Ground-state phase diagram of the hard-core lattice gas on the honeycomb lattice

The infinite honeycomb lattice consists of the integer points (x, y) with x − y not divisible by 3, with metric R² = x² + xy + y². Each site has an occupation n = 0 or 1, and H = Σ V nᵢnⱼ − Σ μ nᵢ, counting each pair once, with couplings labelled by symmetry class. No two particles may form a pair of class 1, 2, 3, 4 or 5.

class | R² | example | pairs per site
1 | 1 | (1,0) to (0,1) | 3/2
2 | 3 | (2,0) to (0,1) | 3
3 | 4 | (−1,0) to (1,0) | 3/2
4 | 7 | (−2,0) to (0,1) | 3
5 | 9 | (−2,0) to (1,0) | 3
7 | 13 | (4,0) to (0,1) | 3
8 | 16 | (−2,0) to (2,0) | 3/2

Bound the ground-state energy per site, E₀, for all real V₇, V₈ and μ.

With spatial averages θ = ⟨n⟩ and P = ⟨nᵢnⱼ⟩, the energy per site is E = −μθ + 3V₇P₇ + (3/2)V₈P₈. An inequality that holds in every state of a small cluster can be averaged over all the cluster's symmetry images. That makes it a linear constraint on these moments in any configuration, periodic or not. Below, a, b, c, … are the values on a cluster's sites, in order, and brackets give the classes of their pairs.

On the 12-site cluster a (0,−1), b (4,−1), c (−1,0), d (4,0), e (−1,1), f (0,1), g (2,1), k (3,1), l (0,2), m (1,2), o (−1,3), p (1,3), add these lines, whose means follow the arrows:
  a + b → 2θ
  −(am + ao + bl + bp) → −4P₇
  −2ab → −2P₈
  ep + ko − (ag + bf) → 0, in a further class 6, with R² = 12
  cp + do − (ak + be) → 0, in a further class 9, with R² = 19
  ap + bo − (ad + bc) → 0, in a further class 10, with R² = 21
Over 44 allowed states the least sum is 0, so L₁ = θ − 2P₇ − P₈ ≥ 0.
On the 20-site cluster a (0,−2), b (2,−2), c (3,−2), d (5,−2), e (0,−1), f (1,−1), g (3,−1), k (4,−1), l (−1,0), m (1,0), o (2,0), p (4,0), r (−1,1), s (0,1), t (2,1), u (3,1), v (−2,2), w (0,2), β (1,2), γ (3,2), add:
  −(e + k + r + u) − 2(f + g + m + o + s + t) → −16θ
  −(bu + cr + eβ + kw) − 2(bβ + cw) → −8P₇
  −2(aw + bv + cγ + dβ) → −8P₈
  et + fu + gr + ks − 2(bw + cβ) → 0, in class 6
  2(ak + de + rγ + uv) − (aβ + bγ + cv + dw + ep + kl + lu + pr) → 0, in class 10
  ad + vγ − 2lp → 0, in a further class 11, with R² = 25
Over 119 allowed states the least sum is −2, so L₂ = 1 − 8θ − 4P₇ − 4P₈ ≥ 0.
On a (2,−2), b (3,−2), c (0,−1), d (1,−1), e (3,−1), f (4,−1), g (−1,0), k (1,0), l (2,0), m (4,0), o (−1,1), p (0,1), r (2,1), s (3,1), t (0,2), u (1,2), v (3,2), w (−1,3), β (1,3), γ (2,3), add:
  2(b + e + f) + c + v − (a + d + g + m + s + γ) − 2(k + l + o + p + r + t + u + β) → −14θ
  au + gr + kγ + mp − (cu + pv) − 2(bo + bt + ft + fβ) − 3(eg + eγ) → −12P₇
  dβ + os − 4ew − 5(bv + cf) → −12P₈
  4oβ + at + bg + fγ + gu + mt + pγ − (cr + kv) − 2(bu + eo + eβ + fp) → 0, in class 6
  4(gβ + oγ) − 2(bβ + cs + dv + fo) → 0, in class 9
  4(cβ + ov) + aβ + mo − 2(av + cm) − 3(bγ + fg) → 0, in class 10
  4gγ − 4cv → 0, in a further class 12, with R² = 27
Over 115 allowed states the least sum is −2, so L₃ = 1 − 7θ − 6P₇ − 6P₈ ≥ 0.
On a (2,−2), b (3,−2), c (0,−1), d (1,−1), e (3,−1), f (4,−1), g (−1,0), k (1,0), l (2,0), m (4,0), o (−1,1), p (0,1), r (2,1), s (3,1), t (−2,2), u (0,2), v (1,2), w (3,2), β (−1,3), γ (1,3), add:
  8(a + b) + g + m − 3(d + e + k + l + o + p + r + s + u + v + β + γ) → −18θ
  −(dm + eg + gr + mp) − 8(as + av + bo + bu) → −36P₇
  3(dγ + eβ + os) − 2cf − 8(at + bw) → −9P₈
  3(ds + dβ + eo + eγ + oγ + sβ) − (gv + mu) − 8(au + bv) → 0, in class 6
  8(ow + st) + 2(cγ + fβ) − (cm + fg + gs + mo) − 8(aw + bt) → 0, in class 10
  5tw − 5gm → 0, in class 11
Over 115 allowed states the least sum is −3, so L₄ = 1 − 6θ − 12P₇ − 3P₈ ≥ 0.
On a (2,−2), b (3,−2), c (0,−1), d (1,−1), e (3,−1), f (4,−1), g (−1,0), k (1,0), l (2,0), m (4,0), o (−1,1), p (0,1), r (2,1), s (3,1), t (0,2), u (1,2), v (3,2), w (−1,3), β (1,3), γ (2,3), ζ (−1,4), η (0,4), add:
  2(c + η) + o + w − 2(a + k + l + p + r + t + u + γ) → −10θ
  2(au + kγ) − (bo + cw + oη + vw) − 2(cu + kη) → −4P₇
  −2(bv + dβ + gζ) − 3(ew + os) − 4(cf + mη) → −20P₈
  2(am + at + fγ + pγ) + bg + vζ − (eo + sw) − 2(cr + ds + eβ + lη) → 0, in class 6
  2aγ − 2cη → 0, in class 11
Over 171 allowed states the least sum is −2, so L₅ = 1 − 5θ − 2P₇ − 10P₈ ≥ 0.
On the sites of L₅, add:
  3(g + ζ) − (e + o + s + w) − 4(d + k + l + p + r + t + u + β) → −30θ
  −3(as + cw + eg + eγ + gr + lζ + oη + sζ) → −24P₇
  4dβ − 2(ew + os) − 3bv − 4(cf + mη) − 7gζ → −18P₈
  ds + dw + eo + eβ + oβ + sw − 3(gu + kζ) → 0, in class 6
  4(cβ + dη + fw + mo) + eζ + gs − 3(av + bγ + cζ + fg + gη + mζ) → 0, in class 10
Over 171 allowed states the least sum is −4, so L₆ = 2 − 15θ − 12P₇ − 9P₈ ≥ 0.

These, with the obvious P₇ ≥ 0 and P₈ ≥ 0, enclose a polytope with 9 vertices. As E is linear, its least value at a vertex bounds E₀ from below.

vertex | k with Lₖ = 0 | θ | P₇ | P₈ | E
I | 1 | 0 | 0 | 0 | 0
II | 2 | 1/8 | 0 | 0 | −μ/8
III | 2, 3, 6 | 1/10 | 1/60 | 1/30 | (V₇ + V₈ − 2μ)/20
IV | 1, 3, 4, 6 | 1/11 | 1/33 | 1/33 | (2V₇ + V₈ − 2μ)/22
V | 1, 4 | 1/12 | 1/24 | 0 | (3V₇ − 2μ)/24
VI | 1, 3, 5 | 1/12 | 1/72 | 1/18 | (V₇ + 2V₈ − 2μ)/24
VII | 2, 4, 6 | 1/9 | 1/36 | 0 | (3V₇ − 4μ)/36
VIII | 2, 3, 5 | 1/10 | 0 | 1/20 | (3V₈ − 4μ)/40
IX | 1, 5 | 1/15 | 0 | 1/15 | (3V₈ − 2μ)/30

Periodic structures realize these:
I: the empty lattice.
II: particles only at (1,0), with periods (2,2), (−2,4) (8-site 2×2 cell).
III: particles only where 7x − y ≡ 1, 5 mod 30 (20-site cell).
IV: particles only where 4x − y ≡ 1, 17 mod 33 (22-site cell).
V: particles only where 2x + 7y ≡ 1, 14 mod 36 (24-site cell).
VI: particles only where 4x − y ≡ 1, 17 mod 36 (24-site cell).

No structure was found for VII, VIII or IX, so the bounds do not meet everywhere. At μ = 0, V₇ = 0, V₈ = −1, for example, IX and VI give −1/10 ≤ E₀ ≤ −1/12, a gap of 20% of the range of the realized vertices' energies, −1/12 to 0. A structure found away from the vertices narrows this gap. A realized vertex is a ground state wherever no adjacent vertex (in brackets) is lower:
I: μ ≤ 0 (II), 3V₇ ≥ 2μ (V), 3V₈ ≥ 2μ (IX).
II: μ ≥ 0 (I), 6V₇ + μ ≥ 0 (VII), 3V₈ + μ ≥ 0 (VIII).
III: 9V₇ + 2μ ≥ V₈ (IV), 6V₇ ≥ 9V₈ + 2μ (VII), V₈ ≥ 2V₇ (VIII).
IV: V₈ ≥ 9V₇ + 2μ (III), 9V₇ + 2μ ≥ 12V₈ (V), 10V₈ + 2μ ≥ 13V₇ (VI), 3V₇ + 18V₈ + 8μ ≤ 0 (VII).
V: 2μ ≥ 3V₇ (I), 12V₈ ≥ 9V₇ + 2μ (IV), 3V₇ + 2μ ≤ 0 (VII).
VI: 13V₇ ≥ 10V₈ + 2μ (IV), 5V₇ + V₈ + 2μ ≤ 0 (VIII), 2V₈ + 2μ ≥ 5V₇ (IX).

The last table starts from the box in which each moment has its own range, and admits the Lₖ by cluster size. It counts the region's vertices and those that a structure realizes. The searches whose results were kept took 0.5 s, with candidate clusters and inequalities already listed.

inequalities | vertices | realized | relative volume
none | 8 | 1 | 12500
up to 12 sites | 4 | 1 | 1040
up to 20 sites | 8 | 4 | 1.02
up to 22 sites | 9 | 6 | 1.00